Three strictly correlated electrons in a harmonic wire

On a continuous line, ρ is the density of oscillator levels of unit length, occupied by 2 in n = 0 and 1 in n = 1. Pairs at distance d repel with w = 1/(d + 1). V is the least mean repulsion of any plan, a joint distribution of the three positions with density ρ.

Bounds on the repulsion are rounded outwards (lower ones down, upper ones up), but the terms of a sum to the nearest. Gaps come from the printed numbers.

Let N(x) be the mean number to the left of x. For falling, convex w, Seidl's plan is optimal (Colombo, De Pascale and Di Marino): draw t uniformly from (0, 1), and put the electrons where N(x) = t, t + 1 and t + 2. It keeps the count in every interval as steady as whole numbers allow. Here the electrons' territories meet at x = −0.44 and 0.44.

To bound its energy, cut t into K equal slices. Since w is convex, a pair's mean repulsion in a slice is at least w at its mean distance (Jensen), and at most the chord of w there, drawn across all distances that the positions' ranges allow (w at the least, if they are unbounded). For K = 5, with the chords from unrounded positions:
t | ranges of the positions | mean positions | repulsion ≥ | ≤
0 to 0.2 | −∞ to −1.36, −0.44 to −0.27, 0.44 to 0.63 | −1.692, −0.355, 0.536 | 0.4279 + 0.3098 + 0.5288 ≥ 1.266 | 1.411
0.2 to 0.4 | −1.36 to −1.05, −0.27 to −0.09, 0.63 to 0.83 | −1.198, −0.177, 0.725 | 0.4948 + 0.3421 + 0.5258 ≥ 1.362 | 1.378
0.4 to 0.6 | −1.05 to −0.83, −0.09 to 0.09, 0.83 to 1.05 | −0.936, 0.000, 0.936 | 0.5165 + 0.3482 + 0.5165 ≥ 1.381 | 1.395
0.6 to 0.8 | −0.83 to −0.63, 0.09 to 0.27, 1.05 to 1.36 | −0.725, 0.177, 1.198 | 0.5258 + 0.3421 + 0.4948 ≥ 1.362 | 1.378
0.8 to 1 | −0.63 to −0.44, 0.27 to 0.44, 1.36 to ∞ | −0.536, 0.355, 1.692 | 0.5288 + 0.3098 + 0.4279 ≥ 1.266 | 1.411

Averaging over the slices, with the last upper bound standing for V in gap/V:
K | V ≥ | V ≤ | gap/V | time
1 | 1.32 | 2.53 | 91% | 0.01 s
2 | 1.32 | 1.66 | 26% | 0.01 s
5 | 1.3274 | 1.3946 | 5.1% | 0.02 s
20 | 1.3297 | 1.3376 | 0.59% | 0.06 s
100 | 1.33004 | 1.33093 | 0.067% | 0.3 s
500 | 1.330082 | 1.330203 | 0.0091% | 1 s

The dual certificate is the Kantorovich potential u, whose slope at x is the leftward force from the other electrons when one is at x. With u(−∞) = 0, uncertified and from unrounded positions:
x | ρ | N(x) | the others | u′ | u
−2.25 | 0.043 | 0.010 | −0.4, 0.5 | 0.20 | 0.63
−2 | 0.10 | 0.028 | −0.4, 0.5 | 0.23 | 0.68
−1.75 | 0.21 | 0.066 | −0.4, 0.5 | 0.27 | 0.74
−1.5 | 0.39 | 0.140 | −0.3, 0.6 | 0.32 | 0.82
−1.25 | 0.61 | 0.263 | −0.2, 0.7 | 0.36 | 0.90
−1 | 0.83 | 0.444 | −0.1, 0.9 | 0.38 | 0.99
−0.75 | 1.0 | 0.674 | 0.2, 1.2 | 0.39 | 1.09
−0.5 | 1.1 | 0.939 | 0.4, 1.8 | 0.37 | 1.19
−0.25 | 1.1 | 1.218 | −1.3, 0.6 | 0.05 | 1.23
0 | 1.1 | 1.500 | −0.9, 0.9 | 0.00 | 1.23
0.25 | 1.1 | 1.782 | −0.6, 1.3 | −0.05 | 1.23
0.5 | 1.1 | 2.061 | −1.8, −0.4 | −0.37 | 1.19
0.75 | 1.0 | 2.326 | −1.2, −0.2 | −0.39 | 1.09
1 | 0.83 | 2.556 | −0.9, 0.1 | −0.38 | 0.99
1.25 | 0.61 | 2.737 | −0.7, 0.2 | −0.36 | 0.90
1.5 | 0.39 | 2.860 | −0.6, 0.3 | −0.32 | 0.82
1.75 | 0.21 | 2.934 | −0.5, 0.4 | −0.27 | 0.74
2 | 0.10 | 2.972 | −0.5, 0.4 | −0.23 | 0.68
2.25 | 0.043 | 2.990 | −0.5, 0.4 | −0.20 | 0.63